Temple and Lehmann bounds for a sum of two powers in the d wave

In the continuum in three dimensions, H = −∇² + V(r) (ħ = 1, mass ½), with V(r) = r^(5/2) + 0.2r. Bound the lowest level E with ℓ = 2, using N-term polynomials in r times r³ e^(−2.5r) or in r² times r³ e^(−0.7r²) as reduced radial functions. Errors are relative to the kinetic energy.

Bounds are rounded outwards (lower ones down, upper ones up), and Temple's parameter ρ is rounded down. Errors and the gap come from the printed numbers.

Temple's bound, E ≥ ⟨H⟩ − σ²/(ρ − ⟨H⟩) with σ² = ⟨H²⟩ − ⟨H⟩², follows from (H − E)(H − ρ) ≥ 0. It needs a ρ above ⟨H⟩ and no higher than the rest of this sector's spectrum. Interval arithmetic shows V ≥ −1.234 + 1.8225r². That harmonic potential, a constant plus b²r² with b = 1.35, adds b(4n + 7) to that constant for n nodes. It therefore has its second level at −1.234 + 1.35·11 ≈ 13.616, so take ρ = 13.6. For reference, node counting gives 8.45843837 < E < 8.45843838, with a kinetic energy near 4.59. The tables give the N-term Ritz upper bound, that state's variance and Temple bound, and Lehmann's lower bound. Brackets give errors from the middle of the node count's interval.

For u = r³ e^(−2.5r), Hu/u = 15/r − 6.25 + 0.2r + r^(5/2). ⟨1/r⟩ = 5/6 ≈ 0.833333, ⟨r⟩ = 7/5 = 1.4 and ⟨r^(5/2)⟩ = 153153√5 √π/204800 ≈ 2.96385, so ⟨H⟩ ≈ 9.49385. The square is 225/r² − 187.5/r + 45.0625 − 2.5r + 30r^(3/2) + 0.04r² − 12.5r^(5/2) + 0.4r^(7/2) + r⁵, so ⟨H²⟩ ≈ 187.50000 − 156.25000 + 45.06250 − 3.50000 + 52.30315 + 0.08960 − 37.04806 + 2.25252 + 17.74080 ≈ 108.1505 and σ² ≈ 18.017. Temple subtracts 18.017/4.1062 ≈ 4.388.
With u normalized and ru added, the matrices of 1, H and H² are S ≈ [[1, 1.4], [1.4, 2.24]], H ≈ [[9.49385, 12.3293], [12.3293, 20.6321]] and G ≈ [[108.151, 115.54], [115.54, 210.749]]. From the unrounded entries, Ritz's equation is λ² − 26.3439λ + 156.666 ≈ 0. Lehmann's bound, the best Temple bound in the span, is the root below ρ of det(G − ρH − λ(H − ρS)), here λ² − 44.3640λ + 268.978 ≈ 0.
N | Ritz | its σ² | its Temple bound | Lehmann
1 | 9.50 (23%) | 18.0 | 5.10 (73%) | 5.10 (73%)
2 | 9.07 (13%) | 8.61 | 7.16 (28%) | 7.24 (27%)
3 | 8.558 (2.2%) | 3.21 | 7.92 (12%) | 8.18 (6.1%)
4 | 8.557 (2.1%) | 3.12 | 7.93 (12%) | 8.19 (5.8%)
6 | 8.4676 (0.20%) | 0.5523 | 8.359 (2.2%) | 8.418 (0.88%)
8 | 8.4600 (0.034%) | 0.116 | 8.437 (0.47%) | 8.4487 (0.21%)
At N = 8 (0.1 s), the Ritz state's innermost 1% of probability carries 4% of σ², and its outermost 1% carries 87%.

For u = r³ e^(−0.7r²), Hu/u = 9.8 + 0.2r − 1.96r² + r^(5/2). ⟨r⟩ = 16√35/(35√π) ≈ 1.5258471, ⟨r²⟩ = 5/2 = 2.5 and ⟨r^(5/2)⟩ ≈ 3.2772594, so ⟨H⟩ ≈ 8.482429. The square is 96.04 + 3.92r − 38.376r² + 19.6r^(5/2) − 0.784r³ + 0.4r^(7/2) + 3.8416r⁴ − 3.92r^(9/2) + r⁵, so ⟨H²⟩ ≈ 96.040000 + 5.981321 − 95.940000 + 64.234284 − 3.417898 + 2.352045 + 30.870000 − 43.587550 + 15.569869 ≈ 72.10207 and σ² ≈ 0.15047. Temple subtracts 0.15047/5.1176 ≈ 0.02940.
Adding r²u gives S ≈ [[1, 2.5], [2.5, 8.03571]], H ≈ [[8.48243, 20.7412], [20.7412, 75.6574]] and G ≈ [[72.1021, 169.741], [169.741, 747.638]]. From the unrounded entries, Ritz's equation is λ² − 22.46376λ + 118.4746 ≈ 0. Lehmann's is λ² − 22.87074λ + 121.8918 ≈ 0.
N | Ritz | its σ² | its Temple bound | Lehmann
1 | 8.4825 (0.52%) | 0.1505 | 8.4530 (0.12%) | 8.4530 (0.12%)
2 | 8.46051 (0.045%) | 0.0233 | 8.4559 (0.055%) | 8.4561 (0.051%)
3 | 8.4584440 (0.00012%) | 0.0000986 | 8.458424 (0.00031%) | 8.458425 (0.00029%)
4 | 8.45843849 (2.5×10⁻⁶%) | 3.66×10⁻⁶ | 8.45843777 (0.000013%) | 8.45843777 (0.000013%)
At N = 4, the Ritz state's innermost 1% of probability carries 42% of σ², and its outermost 1% carries 12%. The node count's ρ = 13.98 would take Lehmann's bound to 8.45843782 (0.000012%).

With ρ = 13.6, the tables give at best 8.45843777 ≤ E ≤ 8.45843849, a gap of 0.000016%.